Density-matrix bounds for the methaniminium ion (H₂CNH₂⁺) as it twists about C–N, (4e, 4o)

The model geometry is planar C2v, with these bond lengths in Å: C–N 1.28; C–H1, C–H2 1.09; N–H3, N–H4 1.02. Angles: H1–C–N 120°, H3–N–C 122°. From there the two halves turn rigidly about C–N, until the dihedral H1–C–N–H3 is θ = 0°, 20°, 40°, 55°, 70°, 80° and 90°. At each point H is the Coulomb Hamiltonian of 4 electrons in the 4 natural orbitals of a ¹A CASSCF/cc-pVDZ solution, with 6 inner orbitals (4 a, 2 b) kept full. This finite model is defined by its integrals in double precision, and its lower bounds say nothing about the continuum.

Orbitals at 0° (C2 labels; main atomic weights):
1 (a): σ(C–N); N 2p 45%, C 2p 33%
2 (b): π(C–N); N 2p 68%, C 2p 32%
3 (b): π*(C–N); C 2p 64%, N 2p 31%
4 (a): σ*(C–N); C 2p 34%, N 2p 24%, C 2s 22%

E(θ) is H's lowest singlet eigenvalue, in millihartree (mEh) from −94.393 hartree. The correlation energy will mean its depth below the restricted Hartree–Fock solution of H that is reached from Φ, the closed-shell determinant of these orbitals with most weight in that state. How do the lower bounds hold up along this path, and do MP2 or coupled cluster fall below them?

Energy bounds are rounded outwards (lower ones down, upper ones up), and MP2, CCSD and CCSD(T) energies towards E. The bounds' gaps, and the percentages that follow, come from the printed numbers.

⟨H⟩ is linear in the one- and two-electron density matrices (the moments), so its minimum under conditions that every state obeys is a lower bound, here certified in interval arithmetic. The minimizing moments are called the optimum. With annihilators a, occupations n = a†a and their total N, ⟨B†B⟩ ≥ 0 for any linear combination B of monomials aa (D), a†a† (Q) or a†a (G). For aaa (T1) or a†aa (T2), the three-electron terms cancel in ⟨B†B + BB†⟩ ≥ 0. The moments are spin-invariant, and obey the sum rules ⟨X(N − 4)⟩ = ⟨XS_z⟩ = 0 for X = 1 or a†a.

Full CI gives the trial state Ψ (¹A), which is numerically exact, so the gaps below are the lower bounds' own slack.
θ | natural occupations | weight of Φ | correlation energy | E ≤
0° | 1.98 1.94 0.06 0.02 | 0.96 | 60.6 | −60.709
20° | 1.98 1.94 0.06 0.02 | 0.96 | 60.6 | −52.226
40° | 1.98 1.94 0.06 0.02 | 0.96 | 60.4 | −27.144
55° | 1.98 1.94 0.06 0.02 | 0.96 | 59.5 | 1.758
70° | 1.98 1.94 0.06 0.02 | 0.96 | 56.4 | 37.812
80° | 1.98 1.95 0.05 0.02 | 0.97 | 50.5 | 64.028
90° | 1.99 1.99 0.01 0.01 | 0.99 | 33.6 | 84.593

Lower bounds, with each gap as a share of the correlation energy:
θ | DQ | DQG | DQG+T1 | DQG+T1+T2
0° | −183.1 (202%) | −61.996 (2.1%) | −61.202 (0.81%) | −60.725 (0.026%)
20° | −174.2 (201%) | −53.527 (2.1%) | −52.714 (0.81%) | −52.241 (0.025%)
40° | −147.5 (199%) | −28.486 (2.2%) | −27.620 (0.79%) | −27.159 (0.025%)
55° | −116.2 (198%) | 0.391 (2.3%) | 1.302 (0.77%) | 1.743 (0.025%)
70° | −75.8 (201%) | 36.509 (2.3%) | 37.386 (0.76%) | 37.794 (0.032%)
80° | −43.0 (212%) | 62.986 (2.1%) | 63.643 (0.76%) | 64.003 (0.050%)
90° | 14.5 (209%) | 84.119 (1.4%) | 84.430 (0.49%) | 84.563 (0.089%)
mean seconds | 0.02 | 0.03 | 0.04 | 0.08

Next is the DQG optimum, uncertified. An eigenvalue is the least value of a condition's mean square over B with coefficients of norm 1 (– if above −10⁻⁵).
θ | DQG gap | largest difference from Ψ's occupations | T1 eigenvalue | T2 eigenvalue | gap closed by T1
0° | 1.287 | 0.0035 | −0.0019 | −0.0031 | 62%
20° | 1.301 | 0.0036 | −0.0020 | −0.0033 | 62%
40° | 1.342 | 0.0039 | −0.0023 | −0.0038 | 65%
55° | 1.367 | 0.0041 | −0.0025 | −0.0041 | 67%
70° | 1.303 | 0.0040 | −0.0026 | −0.0043 | 67%
80° | 1.042 | 0.0026 | −0.0023 | −0.0035 | 63%
90° | 0.474 | 0.0008 | −0.0014 | −0.0024 | 66%

At 0°, Ψ has the leading weights |2200⟩ 0.963, |2020⟩ 0.023, |1111⟩ 0.010 (digits are occupations of that point's natural orbitals, in order). The DQG optimum violates T1, for example on orbitals 2 [π(C–N)], 3 [π*(C–N)] and 4 [σ*(C–N)]. Take B₁ = a₄↑a₃↑a₂↓ and B₂ = a₄↓a₃↑a₂↑ (braces are anticommutators).
rounded mean of | Ψ | DQG
{B₁†, B₁} = n₂↓n₃↑n₄↑ + (1−n₂↓)(1−n₃↑)(1−n₄↑) = 1 − n₂↓ − n₃↑ − n₄↑ + n₂↓n₃↑ + n₂↓n₄↑ + n₃↑n₄↑ | 0.0026 | 0.0017
{B₂†, B₂} = n₂↑n₃↑n₄↓ + (1−n₂↑)(1−n₃↑)(1−n₄↓) | 0.0009 | 0.0008
{B₁†, B₂} = [n₃↑ + (1−n₃↑)]a†₂↓a†₄↑a₄↓a₂↑ = a†₂↓a†₄↑a₄↓a₂↑ | 0.0015 | 0.0017
In the last column the cross term's size exceeds the Cauchy–Schwarz limit √(0.0017×0.0008) = 0.0012. For B = B₁ − B₂, ⟨B†B + BB†⟩ = 0.0017 + 0.0008 − 2×0.0017 = −0.0009, against 0.0005 in Ψ. Alone, this 2×2 block gives E ≥ −61.907, closing 6.9% of the gap.

At 55°, where the DQG gap is largest in mEh, Ψ has the leading weights |2200⟩ 0.960, |2020⟩ 0.026, |1111⟩ 0.010. The DQG optimum violates T1, for example on orbitals 1 [σ(C–N)], 2 [π(C–N)], 3 [π*(C–N)] and 4 [σ*(C–N)]. Take B₁ = a₃↓a₃↑a₁↑ and B₂ = a₄↑a₃↑a₂↓.
rounded mean of | Ψ | DQG
{B₁†, B₁} = n₁↑n₃↑n₃↓ + (1−n₁↑)(1−n₃↑)(1−n₃↓) = 1 − n₁↑ − n₃↑ − n₃↓ + n₁↑n₃↑ + n₁↑n₃↓ + n₃↑n₃↓ | 0.0296 | 0.0329
{B₂†, B₂} = n₂↓n₃↑n₄↑ + (1−n₂↓)(1−n₃↑)(1−n₄↑) | 0.0025 | 0.0013
{B₁†, B₂} = [n₃↑ + (1−n₃↑)]a†₁↑a†₃↓a₄↑a₂↓ = a†₁↑a†₃↓a₄↑a₂↓ | −0.0077 | −0.0084
In the last column the cross term's size exceeds the Cauchy–Schwarz limit √(0.0329×0.0013) = 0.0065. For B = B₁ + 3B₂, ⟨B†B + BB†⟩ = 0.0329 + 9×0.0013 − 6×0.0084 = −0.0058, against 0.0059 in Ψ. Alone, this 2×2 block gives E ≥ 0.604, closing 16% of the gap.

At 90°, Ψ has the leading weights |2200⟩ 0.987, |1111⟩ 0.0047, |2002⟩ 0.0041. The DQG optimum violates T1, for example on orbitals 1 [σ(C–N)], 2 [N 2p], 3 [σ*(C–N)] and 4 [partly outer N p]. Take B₁ = a₄↓a₂↑a₁↑ and B₂ = a₃↑a₁↓a₁↑.
rounded mean of | Ψ | DQG
{B₁†, B₁} = n₁↑n₂↑n₄↓ + (1−n₁↑)(1−n₂↑)(1−n₄↓) = 1 − n₁↑ − n₂↑ − n₄↓ + n₁↑n₂↑ + n₁↑n₄↓ + n₂↑n₄↓ | 0.0015 | 0.0015
{B₂†, B₂} = n₁↑n₁↓n₃↑ + (1−n₁↑)(1−n₁↓)(1−n₃↑) | 0.0002 | −0.0002
{B₁†, B₂} = [n₁↑ + (1−n₁↑)]a†₂↑a†₄↓a₃↑a₁↓ = a†₂↑a†₄↓a₃↑a₁↓ | 0.0005 | 0.0013
The last column's −0.0002 for B₂ is already impossible, and the cross term makes it worse. For B = B₁ − B₂, ⟨B†B + BB†⟩ = 0.0015 − 0.0002 − 2×0.0013 = −0.0013, against 0.0007 in Ψ. Alone, this 2×2 block gives E ≥ 84.228, closing 23% of the gap.

MP2, CCSD (iterated from the CISD amplitudes) and CCSD(T) are floating-point values for the same H, on the restricted Hartree–Fock solution that Φ relaxes to.
θ | HOMO–LUMO gap (hartree) | MP2 | CCSD | CCSD(T)
0° | 0.79 | −47.7 | −60.29 | −60.513
20° | 0.78 | −39.1 | −51.79 | −52.030
40° | 0.75 | −13.6 | −26.63 | −26.94
55° | 0.73 | 15.7 | 2.37 | 1.97
70° | 0.71 | 51.6 | 38.53 | 38.03
80° | 0.76 | 75.8 | 64.63 | 64.214
90° | 1.31 | 91.2 | 84.633 | 84.622
All the values shown lie above the upper bounds, and so above E.

One point's lower bound and another's upper bound enclose E(90°) − E(0°), which the trial energies put at 145.302.
conditions | at least | at most | width over that
DQG | 84.119 − (−60.709) = 144.828 | 84.593 − (−61.996) = 146.589 | 1.2%
DQG+T1 | 84.430 − (−60.709) = 145.139 | 84.593 − (−61.202) = 145.795 | 0.45%
DQG+T1+T2 | 84.563 − (−60.709) = 145.272 | 84.593 − (−60.725) = 145.318 | 0.032%
DQG proves that 0° is the lowest of these points in this orbital space, whereas DQ cannot rule out 20°, 40°, 55° or 70°.